From DQ towards DQG, one inequality at a time: H₂NO⁻, (6e, 6o)

The model geometry is Cs, with these bond lengths in Å: N–O 1.37; each N–H 1.07. Angles: H1–N–H2 96°, H1–N–O 110°. H is the Coulomb Hamiltonian of 6 electrons in the 6 natural orbitals of a ¹A′ CASSCF/cc-pVDZ solution, with 6 inner orbitals (5 a′, 1 a″) kept full. This finite model is defined by its integrals in double precision, and its lower bounds say nothing about the continuum.

Orbitals (Cs labels; main atomic weights):
1 (a′): σ(N–H); N 2p 53%, H 1s 37%
2 (a″): σ(N–H); N 2p 54%, H 1s 46%
3 (a′): σ(N–O); O 2p 50%, N 2p 41%
4 (a′): σ*(N–O); O 2p 36%, N 2s 22%, N 2p 19%
5 (a″): σ*(N–H); H 1s 51%, N 2p 40%
6 (a′): σ*(N–O, N–H); N 2p 40%, H 1s 37%

The determinant Φ with occupations |222000⟩ lies at −130.3226 hartree. E is H's lowest singlet eigenvalue, in millihartree (mEh) from there, and −E will be called the correlation energy. Starting from the DQ lower bound, how much does each short violated inequality of type G buy?

Energy bounds are rounded outwards (lower ones down, upper ones up). The gaps and percentages that follow come from the printed numbers.

⟨H⟩ is linear in the one- and two-electron density matrices (the moments), so its minimum under conditions that every state obeys is a lower bound, here certified in interval arithmetic. The minimizing moments are called the optimum. With annihilators a, occupations n = a†a and their total N, ⟨B†B⟩ ≥ 0 for any linear combination B of monomials aa (D), a†a† (Q) or a†a (G). The moments are spin-invariant, and obey the sum rules ⟨X(N − 6)⟩ = ⟨XS_z⟩ = 0 for X = 1 or a†a.

Full CI (95 ¹A′ functions) gives a state Ψ with the leading weights |222000⟩ 0.957, |220200⟩ 0.0073, |202020⟩ 0.0063, |112011⟩ 0.0063, |112110⟩ 0.0040, |220101⟩ 0.0038 and occupations 1.973, 1.970, 1.968, 0.033, 0.028, 0.027. Ψ proves E ≤ −86.43 and is numerically exact, so a lower bound's gap to that is its own slack. DQ gives E ≥ −381.2, a gap of 341% of the correlation energy, and DQG gives E ≥ −91.32 (5.7%, in 0.1 s). Each step below finds a few monomials that expose a violation in the last optimum, imposes the condition on all their combinations (a small block of its matrix), and minimizes again. Progress is given as a share of the way from DQ to DQG. Moments are uncertified, and those of the DQ optimum include the occupations 1.867, 1.866, 1.866, 0.133, 0.134, 0.134.

Step 1. The optimum violates G on orbitals 2 [σ(N–H)], 3 [σ(N–O)], 4 [σ*(N–O)] and 5 [σ*(N–H)]. Take B₁ = a†₅↓a₂↓, B₂ = a†₂↑a₅↑ and B₃ = a†₃↓a₄↓.
rounded mean of | Ψ | DQ
B₁†B₁ = n₂↓(1−n₅↓) = n₂↓ − n₂↓n₅↓ | 0.983 | 0.933
B₂†B₂ = (1−n₂↑)n₅↑ = n₅↑ − n₂↑n₅↑ | 0.012 | 0.067
B₃†B₃ = (1−n₃↓)n₄↓ = n₄↓ − n₃↓n₄↓ | 0.011 | 0.066
B₁†B₂ = a†₂↓a₅↓a†₂↑a₅↑ = a†₂↑a†₂↓a₅↓a₅↑ | −0.080 | −0.258
B₁†B₃ = a†₂↓a₅↓a†₃↓a₄↓ = −a†₂↓a†₃↓a₅↓a₄↓ | 0.012 | 0.187
B₂†B₃ = a†₅↑a₂↑a†₃↓a₄↓ = −a†₃↓a†₅↑a₄↓a₂↑ | −0.004 | 0.000
For B = B₁ + 2B₂ − B₃, the last column gives ⟨B†B⟩ = 0.933 + 4×0.067 + 0.066 − 4×0.258 − 2×0.187 − 4×0.000 = −0.139, against 0.714 in Ψ. Then E ≥ −374.3, up by 6.9, and 2.4% of the way.

Step 2. The optimum violates G on orbitals 2 [σ(N–H)] and 3 [σ(N–O)]. For B = a†₃↑a₂↓, B†B = n₂↓(1−n₃↑) = n₂↓ − n₂↓n₃↑ has the mean 0.014 in Ψ, but −0.016 in that optimum. Then E ≥ −371.4, up by 2.9, and 3.4% of the way.

Step 3. The optimum violates G on orbitals 1, 2 [σ(N–H)], 3 [σ(N–O)], 4 [σ*(N–O)], 5 [σ*(N–H)] and 6 [σ*(N–O, N–H)]. Take B₁ = a†₆↑a₃↑, B₂ = a†₅↓a₂↓ and B₃ = a†₁↑a₄↑.
rounded mean of | Ψ | after step 2
B₁†B₁ = n₃↑(1−n₆↑) = n₃↑ − n₃↑n₆↑ | 0.976 | 0.935
B₂†B₂ = n₂↓(1−n₅↓) = n₂↓ − n₂↓n₅↓ | 0.983 | 0.934
B₃†B₃ = (1−n₁↑)n₄↑ = n₄↑ − n₁↑n₄↑ | 0.005 | 0.065
B₁†B₂ = a†₃↑a₆↑a†₅↓a₂↓ = −a†₃↑a†₅↓a₆↑a₂↓ | 0.003 | 0.000
B₁†B₃ = a†₃↑a₆↑a†₁↑a₄↑ = a†₁↑a†₃↑a₆↑a₄↑ | −0.018 | −0.246
B₂†B₃ = a†₂↓a₅↓a†₁↑a₄↑ = a†₁↑a†₂↓a₅↓a₄↑ | −0.036 | −0.194
For B = B₁ + B₂ + 4B₃, the last column gives ⟨B†B⟩ = 0.935 + 0.934 + 16×0.065 + 2×0.000 − 8×0.246 − 8×0.194 = −0.611, against 1.613 in Ψ. Then E ≥ −350.3, up by 21.1, and 11% of the way.

Step 4. The optimum violates G on orbitals 1, 2 [σ(N–H)], 5 [σ*(N–H)] and 6 [σ*(N–O, N–H)]. Take B₁ = a†₆↓a₅↓ and B₂ = a†₁↑a₂↑.
rounded mean of | Ψ | after step 3
B₁†B₁ = n₅↓(1−n₆↓) = n₅↓ − n₅↓n₆↓ | 0.013 | 0.002
B₂†B₂ = (1−n₁↑)n₂↑ = n₂↑ − n₁↑n₂↑ | 0.013 | 0.000
B₁†B₂ = a†₅↓a₆↓a†₁↑a₂↑ = a†₁↑a†₅↓a₆↓a₂↑ | −0.005 | −0.017
In the last column B₂ has a mean square of about zero, which by Cauchy–Schwarz leaves no room for such a cross term. For B = B₁ + B₂, ⟨B†B⟩ = 0.002 + 0.000 − 2×0.017 = −0.032, against 0.016 in Ψ. Then E ≥ −349.3, up by 1.0, and 11% of the way.

Step 5. The optimum violates G on orbitals 5 [σ*(N–H)] and 6 [σ*(N–O, N–H)]. For B = a†₅↑a₆↓, B†B = (1−n₅↑)n₆↓ = n₆↓ − n₅↑n₆↓ has the mean 0.009 in Ψ, but −0.021 in that optimum. Then E ≥ −346.4, up by 2.9, and 12% of the way.

Step 6. The optimum violates G on orbitals 5 [σ*(N–H)] and 6 [σ*(N–O, N–H)]. Take B₁ = a†₅↑a₆↓ and B₂ = a†₆↑a₅↓.
rounded mean of | Ψ | after step 5
B₁†B₁ = (1−n₅↑)n₆↓ = n₆↓ − n₅↑n₆↓ | 0.009 | 0.000
B₂†B₂ = n₅↓(1−n₆↑) = n₅↓ − n₅↓n₆↑ | 0.010 | −0.004
B₁†B₂ = a†₆↓a₅↑a†₆↑a₅↓ = −a†₆↑a†₆↓a₅↓a₅↑ | −0.004 | −0.016
The last column's −0.004 for B₂ is already impossible, and the cross term makes it worse. For B = B₁ + B₂, ⟨B†B⟩ = 0.000 − 0.004 − 2×0.016 = −0.036, against 0.011 in Ψ. Then E ≥ −345.6, up by 0.8, and 12% of the way.

Step 7. The optimum violates G on orbitals 1 [σ(N–H)] and 3 [σ(N–O)]. Take B₁ = a†₁↑a₁↓ and B₂ = a†₃↑a₁↓.
rounded mean of | Ψ | after step 6
B₁†B₁ = (1−n₁↑)n₁↓ = n₁↓ − n₁↑n₁↓ | 0.007 | 0.000
B₂†B₂ = n₁↓(1−n₃↑) = n₁↓ − n₁↓n₃↑ | 0.014 | 0.000
B₁†B₂ = −n₁↓a†₃↑a₁↑ | 0.000 | 0.009
In the last column B₁ has a mean square of about zero, which by Cauchy–Schwarz leaves no room for such a cross term. For B = B₁ − B₂, ⟨B†B⟩ = 0.000 + 0.000 − 2×0.009 = −0.018, against 0.021 in Ψ. Then E ≥ −345.0, up by 0.6, and 12% of the way.

Step 8. The optimum violates G on orbitals 2 [σ(N–H)] and 3 [σ(N–O)]. Take B₁ = a†₃↑a₂↓ and B₂ = a†₂↑a₃↓.
rounded mean of | Ψ | after step 7
B₁†B₁ = n₂↓(1−n₃↑) = n₂↓ − n₂↓n₃↑ | 0.014 | 0.000
B₂†B₂ = (1−n₂↑)n₃↓ = n₃↓ − n₂↑n₃↓ | 0.013 | −0.001
B₁†B₂ = a†₂↓a₃↑a†₂↑a₃↓ = −a†₂↑a†₂↓a₃↓a₃↑ | −0.002 | −0.007
The last column's −0.001 for B₂ is already impossible, and the cross term makes it worse. For B = B₁ + B₂, ⟨B†B⟩ = 0.000 − 0.001 − 2×0.007 = −0.015, against 0.023 in Ψ. Then E ≥ −344.8, up by 0.2, and 13% of the way.

Step 9. The optimum violates G on orbitals 1, 2 [σ(N–H)], 4 [σ*(N–O)] and 5 [σ*(N–H)]. Take B₁ = a†₅↑a₂↑, B₂ = a†₁↑a₄↑ and B₃ = a†₂↓a₅↓.
rounded mean of | Ψ | after step 8
B₁†B₁ = n₂↑(1−n₅↑) = n₂↑ − n₂↑n₅↑ | 0.983 | 0.937
B₂†B₂ = (1−n₁↑)n₄↑ = n₄↑ − n₁↑n₄↑ | 0.005 | 0.063
B₃†B₃ = (1−n₂↓)n₅↓ = n₅↓ − n₂↓n₅↓ | 0.012 | 0.063
B₁†B₂ = a†₂↑a₅↑a†₁↑a₄↑ = a†₁↑a†₂↑a₅↑a₄↑ | −0.013 | −0.173
B₁†B₃ = a†₂↑a₅↑a†₂↓a₅↓ = a†₂↑a†₂↓a₅↓a₅↑ | −0.080 | −0.185
B₂†B₃ = a†₄↑a₁↑a†₂↓a₅↓ = −a†₂↓a†₄↑a₅↓a₁↑ | 0.003 | −0.005
For B = B₁ + 3B₂ + 3B₃, the last column gives ⟨B†B⟩ = 0.937 + 9×0.063 + 9×0.063 − 6×0.173 − 6×0.185 − 18×0.005 = −0.167, against 0.632 in Ψ. Then E ≥ −344.2, up by 0.6, and 13% of the way.

Step 10. The optimum violates G on orbitals 1, 2 [σ(N–H)], 3 [σ(N–O)], 4 [σ*(N–O)], 5 [σ*(N–H)] and 6 [σ*(N–O, N–H)]. Take B₁ = a†₅↓a₂↓, B₂ = a†₁↑a₆↑ and B₃ = a†₃↑a₄↑.
rounded mean of | Ψ | after step 9
B₁†B₁ = n₂↓(1−n₅↓) = n₂↓ − n₂↓n₅↓ | 0.983 | 0.937
B₂†B₂ = (1−n₁↑)n₆↑ = n₆↑ − n₁↑n₆↑ | 0.007 | 0.062
B₃†B₃ = (1−n₃↑)n₄↑ = n₄↑ − n₃↑n₄↑ | 0.011 | 0.062
B₁†B₂ = a†₂↓a₅↓a†₁↑a₆↑ = −a†₁↑a†₂↓a₆↑a₅↓ | −0.046 | −0.189
B₁†B₃ = a†₂↓a₅↓a†₃↑a₄↑ = −a†₂↓a†₃↑a₅↓a₄↑ | 0.019 | 0.189
B₂†B₃ = a†₆↑a₁↑a†₃↑a₄↑ = −a†₃↑a†₆↑a₄↑a₁↑ | −0.004 | 0.000
For B = B₁ + 2B₂ − 2B₃, the last column gives ⟨B†B⟩ = 0.937 + 4×0.062 + 4×0.062 − 4×0.189 − 4×0.189 − 8×0.000 = −0.079, against 0.827 in Ψ. Then E ≥ −342.1, up by 2.1, and 13% of the way.

Some later steps, taken in the same way:
step | type | the block's lowest eigenvalue | E ≥ | of the way | gap over −E
15 | G | −0.0029 | −339.2 | 14% | 292%
20 | G | −0.0016 | −338.4 | 15% | 292%
30 | G | −0.00062 | −337.9 | 15% | 291%
40 | G | −0.00027 | −337.7 | 15% | 291%

At step 10, withdrawing the block of step 1, 2, 3, 4, 5, 6, 7, 8, 9 or 10 would cost 6.4, under 0.1, 23.9, 1.6, under 0.1, 0.4, 1.2, 0.2, 1.9 or 2.1 mEh. After step 40, the whole matrix still has an eigenvalue of −0.68 in G.